Quantum Max Cut on a 4-regular graph with 13 vertices and 26 edges

On 13 qubits, hᵢⱼ = (1 − SWAPᵢⱼ)/2 projects on a singlet. Bound the top eigenvalue λ of Σ hᵢⱼ over the 26 edges 1–2, 1–3, 1–4, 1–6, 2–3, 2–4, 2–11, 3–4, 3–11, 4–5, 5–6, 5–7, 5–12, 6–7, 6–12, 7–8, 7–9, 8–9, 8–10, 8–13, 9–10, 9–13, 10–11, 10–13, 11–12, 12–13.

Bounds are rounded outwards (lower ones down, upper ones up). Percentages come from the printed bounds, and the share of λ that the matching achieves is rounded down.

Any state's score bounds λ from below. A maximum cut, {1,4,7,10,11,12,13} | {2,3,5,6,8,9}, misses 1–4, 2–3, 5–6, 8–9, 10–11, 10–13, 11–12, 12–13, and scores 18/2 as a product state. Singlets on the matching 1–4, 2–11, 5–12, 6–7, 8–13, 9–10 leave 1/4 on the other edges, and score 6 + 20/4 = 11.

From above, a star of d edges has Σh ≤ (d+1)/2, so the positive parts of 2⟨h⟩ − 1 form a fractional matching. Its dual, yᵢ + yⱼ ≥ 1 with y = 1/2 on every vertex, gives λ ≤ (26 + 6.5)/2 = 16.25.

Squares of Hermitian operators are nonnegative, and expand by h² = h and {hᵢⱼ, hᵢₖ} = (hᵢⱼ + hᵢₖ − hⱼₖ)/2. Images are under the 8 symmetries generated by (8 9), (2 3) and (1 4)(5 6).
  (6 − 3(h₁,₂ + h₁,₃ + h₁,₆) − 2h₁,₄)² = 36 − 15(h₁,₂ + h₁,₃ + h₁,₆) − 11h₁,₄ − 4.5(h₂,₃ + h₂,₆ + h₃,₆) − 3(h₂,₄ + h₃,₄ + h₄,₆), weight 11, 2 images
  (6 − 3(h₁,₂ + h₂,₄ + h₂,₁₁) − 4h₂,₃)² = 36 − 12(h₁,₂ + h₂,₄ + h₂,₁₁) − 14h₂,₃ − 6(h₁,₃ + h₃,₄ + h₃,₁₁) − 4.5(h₁,₄ + h₁,₁₁ + h₄,₁₁), weight 6, 2 images
  (9 − 4(h₁,₆ + h₅,₆ + h₆,₇ + h₆,₁₂))² = 81 − 32(h₁,₆ + h₅,₆ + h₆,₇ + h₆,₁₂) − 8(h₁,₅ + h₁,₇ + h₁,₁₂ + h₅,₇ + h₅,₁₂ + h₇,₁₂), weight 4, 2 images
  (6 − 2(h₅,₇ + h₆,₇) − 3(h₇,₈ + h₇,₉))² = 36 − 12(h₅,₇ + h₆,₇) − 16.5(h₇,₈ + h₇,₉) − 2h₅,₆ − 3(h₅,₈ + h₅,₉ + h₆,₈ + h₆,₉) − 4.5h₈,₉, weight 12
  (2 − (h₇,₈ + h₈,₉ + h₈,₁₀ + h₈,₁₃))² = 4 − 1.5(h₇,₈ + h₈,₉ + h₈,₁₀ + h₈,₁₃) − 0.5(h₇,₉ + h₇,₁₀ + h₇,₁₃ + h₉,₁₀ + h₉,₁₃ + h₁₀,₁₃), weight 52, 2 images
  (9 − 5(h₈,₁₀ + h₉,₁₀) − 3(h₁₀,₁₁ + h₁₀,₁₃))² = 81 − 37.5(h₈,₁₀ + h₉,₁₀) − 25.5(h₁₀,₁₁ + h₁₀,₁₃) − 12.5h₈,₉ − 7.5(h₈,₁₁ + h₈,₁₃ + h₉,₁₁ + h₉,₁₃) − 4.5h₁₁,₁₃, weight 4
  (5 − 2(h₂,₁₁ + h₃,₁₁ + h₁₀,₁₁ + h₁₁,₁₂))² = 25 − 10(h₂,₁₁ + h₃,₁₁ + h₁₀,₁₁ + h₁₁,₁₂) − 2(h₂,₃ + h₂,₁₀ + h₂,₁₂ + h₃,₁₀ + h₃,₁₂ + h₁₀,₁₂), weight 20
  (7 − 3(h₅,₁₂ + h₆,₁₂ + h₁₂,₁₃) − 2h₁₁,₁₂)² = 49 − 21(h₅,₁₂ + h₆,₁₂ + h₁₂,₁₃) − 15h₁₁,₁₂ − 4.5(h₅,₆ + h₅,₁₃ + h₆,₁₃) − 3(h₅,₁₁ + h₆,₁₁ + h₁₁,₁₃), weight 7
  (2 − (h₈,₁₃ + h₉,₁₃ + h₁₀,₁₃ + h₁₂,₁₃))² = 4 − 1.5(h₈,₁₃ + h₉,₁₃ + h₁₀,₁₃ + h₁₂,₁₃) − 0.5(h₈,₉ + h₈,₁₀ + h₈,₁₂ + h₉,₁₀ + h₉,₁₂ + h₁₀,₁₂), weight 106
The weighted sum is ≥ 0, with constant 2×11×36 + 2×6×36 + 2×4×81 + 12×36 + 2×52×4 + 4×81 + 20×25 + 7×49 + 106×4 = 4311. Dropping non-edges, each coefficient of −h should reach 306:
  1–2, 1–3, 2–4, 3–4: 11×15 + 11×3 + 6×12 + 6×6 = 306
  1–4: 2×11×11 + 2×6×4.5 = 296, short by 10
  1–6, 4–5: 11×15 + 4×32 = 293, short by 13 each
  2–3: 2×11×4.5 + 2×6×14 + 20×2 = 307
  2–11, 3–11: 6×12 + 6×6 + 20×10 = 308
  5–6: 2×4×32 + 12×2 + 7×4.5 = 311.5
  5–7, 6–7: 4×8 + 4×32 + 12×12 = 304, short by 2 each
  5–12, 6–12: 4×8 + 4×32 + 7×21 = 307
  7–8, 7–9: 12×16.5 + 52×1.5 + 52×0.5 = 302, short by 4 each
  8–9: 12×4.5 + 2×52×1.5 + 4×12.5 + 106×0.5 = 313
  8–10, 9–10: 52×1.5 + 52×0.5 + 4×37.5 + 106×0.5 = 307
  8–13, 9–13: 52×1.5 + 52×0.5 + 4×7.5 + 106×1.5 = 293, short by 13 each
  10–11: 4×25.5 + 20×10 = 302, short by 4
  10–13: 2×52×0.5 + 4×25.5 + 106×1.5 = 313
  11–12: 20×10 + 7×15 = 305, short by 1
  12–13: 7×21 + 106×1.5 = 306
Since h ≤ 1, λ ≤ (4311 + 79)/306 < 14.3465.

Diagonalization certifies 12.3740 ≤ λ ≤ 12.3741. Measured from the lower end, the stars are 31% off and these squares 16%. At level k of a hierarchy, a semidefinite program finds the best sum of squares of degree-k polynomials in Paulis or swaps:
  Pauli level 1 (41 moments): λ ≤ 16.3772, 32% off
  swap level 1 (737 moments, 0.3 s): λ ≤ 13.2473, 7.1% off
  Pauli level 2 (737 moments, 0.5 s): λ ≤ 12.8408, 3.8% off

Uncertified ⟨h⟩ at swap level 1 (in brackets, the top eigenstate), for one edge of each symmetry class: 0.56 (0.46) on 1–2, 0.23 (0.34) on 1–4, 0.66 (0.80) on 1–6, 0.22 (0.00) on 2–3, 0.58 (0.70) on 2–11, 0.39 (0.34) on 5–6, 0.50 (0.37) on 5–7, 0.52 (0.37) on 5–12, 0.59 (0.70) on 7–8, 0.17 (0.00) on 8–9, 0.59 (0.72) on 8–10, 0.55 (0.33) on 8–13, 0.59 (0.41) on 10–11, 0.28 (0.22) on 10–13, 0.50 (0.33) on 11–12, 0.63 (0.91) on 12–13. The relaxation puts 24.368 on the 78 pairs within {1…13}, where a total spin ≥ 1/2 allows (13 − 1)(13 + 3)/8 = 24. That constraint alone gives 13.1238, closing 14% of the gap.

Total spin 13/2 scores 0. For each lower total spin S, the top eigenvalue, and its bound from swap level 1 with ⟨hS²⟩ = S(S+1)⟨h⟩ imposed:
  S = 11/2, irrep [12,1], dimension 13 − 1 = 12: 3.224; bound 3.446
  S = 9/2, irrep [11,2], dimension 78 − 13 = 65: 6.072; bound 6.611
  S = 7/2, irrep [10,3], dimension 286 − 78 = 208: 8.619; bound 9.130
  S = 5/2, irrep [9,4], dimension 715 − 286 = 429: 10.521; bound 11.039
  S = 3/2, irrep [8,5], dimension 1287 − 715 = 572: 11.948; bound 12.384
  S = 1/2, irrep [7,6], dimension 1716 − 1287 = 429: 12.374; bound 13.121
Only S = 1/2 and 3/2 have bounds reaching λ.

By the printed squares alone, the matching achieves 11/14.3465 ≥ 76.6% of λ.